A lower bound worked in full for trans-diphosphene (HPPH), (4e, 3o)

The model geometry is planar C2h, with these bond lengths in Å: P1–P2 2.03; P1–H1, P2–H2 1.44. Angle: H1–P1–P2 94°. Dihedral: H1–P1–P2–H2 180°. H is the Coulomb Hamiltonian of 4 electrons in the 3 natural orbitals of a ¹Ag CASSCF/cc-pVDZ solution, with 14 inner orbitals (7 ag, 1 bg, 1 au, 5 bu) kept full.

Orbitals (C2h labels; main atomic weights):
1 (bu): mixed; P 3s 68%, P 3p 26%
2 (au): π(P1–P2); P 3p 99%
3 (bg): π*(P1–P2); P 3p 100%

With E_pq = Σ_σ a†_pσ a_qσ, and leaving out the constant energy of the nuclei and inner orbitals, H = Σ h_pq E_pq + ½ Σ (pq|rs)(E_pq E_rs − δ_qr E_ps). The integrals below, rounded to whole millihartrees (mEh), define this finite model, whose lower bounds say nothing about the continuum. Those not related to them by permutation symmetry are zero.
h₁₁ = −1540, h₂₂ = −1279, h₃₃ = −1116
(11|11) = 346, (22|22) = 341, (33|33) = 340, (11|22) = 308, (11|33) = 322, (22|33) = 332
(12|12) = 30, (13|13) = 52, (23|23) = 99

Enclose its lowest singlet energy E by a trial state and a certificate short enough to check.

Energy bounds are rounded outwards (lower ones down, upper ones up), and floors on eigenvalues are rounded down. Gaps come from the printed energies.

The determinant Φ with occupations |220⟩ has E₀ = 2h₁₁ + 2h₂₂ + (11|11) + (22|22) + 4(11|22) − 2(12|12) = −3779. These orthogonal functions have its spin:
E₃₂²Φ/2, with coupling to Φ (23|23) = 99, lies −2h₂₂ + 2h₃₃ − (22|22) + (33|33) − 4(11|22) + 4(11|33) + 2(12|12) − 2(13|13) = 337 above it
E₃₁²Φ/2, with coupling to Φ (13|13) = 52, lies −2h₁₁ + 2h₃₃ − (11|11) + (33|33) − 4(11|22) + 4(22|33) + 2(12|12) − 2(23|23) = 800 above it
On Φ and these, H − E₀ has the lower triangle [0; 99, 337; 52, 30, 800]. The coefficients 1, −0.27, −0.05 give E ≤ −3779 − 31.2827/1.0754 ≤ −3808.08. Full CI, which is numerically exact, gives E ≤ −3808.101, so the correlation energy E₀ − E is 29.101 mEh.

On 4 electrons, H is a sum over pairs of K = (h + h′)/3 + v, where h and h′ act on the pair's two electrons and v is their repulsion. A singlet has on average 3 singlet and 3 triplet pairs. Each costs at least K's lowest eigenvalue for its spin (the D condition). The normalized pair 11 has 2×(−1540)/3 + 346 = −680.7, and 12 has (−1540 − 1279)/3 + 308 ± 30. Here are K's blocks, as rounded lower triangles, each with a floor on its eigenvalues that was proved by exact elimination.
Singlet 11, 22, 33: [−680.7; 30.0, −511.7; 52.0, 99.0, −404.0] ≥ −691.2
Singlet 12: at least −601.7
Singlet 13: at least −511.4
Singlet 23: at least −367.4
Triplet 12: at least −661.7
Triplet 13: at least −615.4
Triplet 23: at least −565.4
So E ≥ −3×691.2 − 3×661.7 = −4058.7, a gap of 861% of the correlation energy.

Holes give the Q condition. The full shell has the Fock elements F₁₁ = −1540 + 346 + 2×308 − 30 + 2×322 − 52 = −16, F₂₂ = −1279 + 341 + 2×308 − 30 + 2×332 − 99 = 213 and F₃₃ = −1116 + 340 + 2×322 − 52 + 2×332 − 99 = 381, and the energy tr(h + F) = −3357. Its 2 holes have −F for h and the same repulsion, and form one singlet pair.
Singlet 11, 22, 33: [378.00; 30.00, −85.00; 52.00, 99.00, −422.00] ≥ −451.11
Singlet 12: 141.00
Singlet 13: 9.00
Singlet 23: −163.00
So E ≥ −3357 − 451.11 = −3808.11, which is exact but for rounding, since any state of one pair is allowed.